Quantum bond vibrations in a C₁₈H₁₂ skeleton with one five-membered ring, one six-membered ring and two seven-membered rings

In a Su–Schrieffer–Heeger model without Coulomb terms, 18 π electrons in all, each of spin ½, move on 18 carbon atoms, bonded along 1–2–3–4–5–6–7–8–9–10–11–12–13–14–3, 1–5, 4–10, 11–18–17–16–15–12. The one-electron matrix h has −t on each of the 21 bonds, and each t is the coordinate of its own untruncated oscillator, with the potential (t − 1)²/κ and the quantum ω. In units of an unstrained bond's hopping, κ = 1 and ω = 0.1. Enclose the ground energy E, counted from the free oscillators' zero-point energy.

Bounds are rounded outwards (lower ones down, upper ones up), and both terms of a bond's energy are rounded so as to lower it. The tables' gaps come from the printed numbers.

At t = 1, det(x + h) = x¹⁸ − 21x¹⁶ + 180x¹⁴ − 2x¹³ − 818x¹² + 22x¹¹ + 2143x¹⁰ − 86x⁹ − 3297x⁸ + 144x⁷ + 2908x⁶ − 92x⁵ − 1370x⁴ + 2x³ + 294x² + 10x − 17. The occupied Hückel levels are −2.504, −2.130, −1.790, −1.515, −1.408, −1.109, −0.883, −0.770, −0.260, which give −24.738. A Lewis structure that doubles 1–5, 2–3, 4–10, 6–7, 8–9, 11–18, 12–15, 13–14, 16–17, at t = 2, gives E ≤ −9·3 = −27.

At any geometry the electrons' energy is at least −tr|X|, with X = h − μ, and tr|X| ≤ tr(A + XA⁻¹X)/2 for every matrix A > 0. That is quadratic in the t's, so H lies above a set of softened harmonic oscillators. For μ = 0 and a diagonal A, each atom adds −A/2. A bond gains −ct², with c the mean of 1/A on its two atoms, and its ground energy is −c/(1 − κc) + (ω/2)(√(1 − κc) − 1).
A = 2.5, as in McClelland's bound, gives E ≥ −18·1.25 − 21(0.6667 + 0.0113) = −36.738. Better, take A = 2.4 on the twelve atoms with two bonds and 2.8 on the six atoms with three bonds:
eight bonds of type 2–2: c = 5/12, 1 − κc = 7/12, energy −0.7143 − 0.0119
eight bonds of type 2–3: c = 65/168, 1 − κc = 103/168, energy −0.6311 − 0.0109
five bonds of type 3–3: c = 5/14, 1 − κc = 9/14, energy −0.5556 − 0.01
So E ≥ −(12·2.4 + 6·2.8)/2 − 8·0.7262 − 8·0.642 − 5·0.5656 = −36.5736.

From above, relaxing the bonds to t = 1 + κp, with p the bond order, moves the levels to −3.88, −3.39, −2.88, −2.45, −2.28, −1.73, −1.51, −1.24, −0.54, at an elastic cost of 7.561. From the unrounded levels, that determinant gives E ≤ −32.242, and mixing in states with one phonon and one electron–hole pair gives E ≤ −32.332 (40 ms). The unrounded levels' HOMO–LUMO gap goes from 0.612 to 1.156. The tables give upper minus lower bound relative to the upper bound's gain over Hückel, here 7.594. The choice A = |X|, with μ at the Fermi level, makes the inequality exact at one geometry. At the relaxed one its diagonal is 2.09, 2.10, 2.37, 2.32, 2.39, 2.07, 2.13, 2.11, 2.09, 2.33, 2.42, 2.44, 2.10, 2.13, 2.16, 2.20, 2.20, 2.16. The first two rows are worked above, and each later bound is a separate certificate with a full matrix A.
A | E ≥ | gap
a number | −36.738 | 58%
by number of bonds | −36.5736 | 56%
|X| with every t ≈ 1.59 | no bound: the oscillators are unstable | undefined
|X| at the relaxed geometry | −32.668 | 4.4%
optimized (40 ms) | −32.651 | 4.2%

At the relaxed geometry the comparison potential touches the true one and is convex, so for classical nuclei that geometry is the global minimum (to 10⁻⁶ in energy). The optimized A leaves frequencies of 0.38 to 0.80 times ω. Against the determinant it loses 0.409, 3.3% of that in the potential's minimum and 96.7% in zero-point energy, while the phonon admixture gains 0.090. Uncertified:
bonds | Hückel p | relaxed t | mean t in the lower bound
1–2 | 0.68 | 1.65 | 1.67
1–5 | 0.58 | 1.63 | 1.59
2–3 | 0.59 | 1.63 | 1.59
3–4 | 0.50 | 1.51 | 1.50
3–14 | 0.49 | 1.41 | 1.43
4–5 | 0.45 | 1.40 | 1.42
4–10 | 0.57 | 1.62 | 1.58
5–6 | 0.55 | 1.53 | 1.53
6–7, 8–9 | 0.69 | 1.73 | 1.71
7–8 | 0.60 | 1.55 | 1.56
9–10 | 0.56 | 1.54 | 1.54
10–11 | 0.42 | 1.37 | 1.38
11–12 | 0.54 | 1.58 | 1.56
11–18 | 0.61 | 1.62 | 1.61
12–13 | 0.47 | 1.39 | 1.40
12–15 | 0.60 | 1.61 | 1.60
13–14 | 0.77 | 1.85 | 1.82
15–16 | 0.69 | 1.69 | 1.69
16–17 | 0.64 | 1.63 | 1.62
17–18 | 0.68 | 1.69 | 1.68

one change | range of relaxed t | E ≥, relaxed A | E ≥, optimized A | E ≤ | gap
ω = 0.03 | as above | −32.370 | −32.369 | −32.270 | 1.3%
ω = 0.3 | as above | −33.516 | −33.401 | −32.486 | 12%
ω = 0.5 | as above | −34.365 | −34.097 | −32.615 | 19%
ω = 1 | as above | −36.488 | −35.691 | −32.873 | 35%
κ = 0.1 | 1.04 to 1.08 | −25.538 | −25.538 | −25.498 | 5.3%
κ = 0.2 | 1.08 to 1.16 | −26.335 | −26.334 | −26.257 | 5.1%
κ = 0.3 | 1.12 to 1.24 | −27.130 | −27.128 | −27.016 | 4.9%
κ = 1.2 | 1.44 to 2.03 | unstable | −34.228 | −33.857 | 4.1%
κ = 1.5 | 1.53 to 2.31 | unstable | −36.602 | −36.154 | 3.9%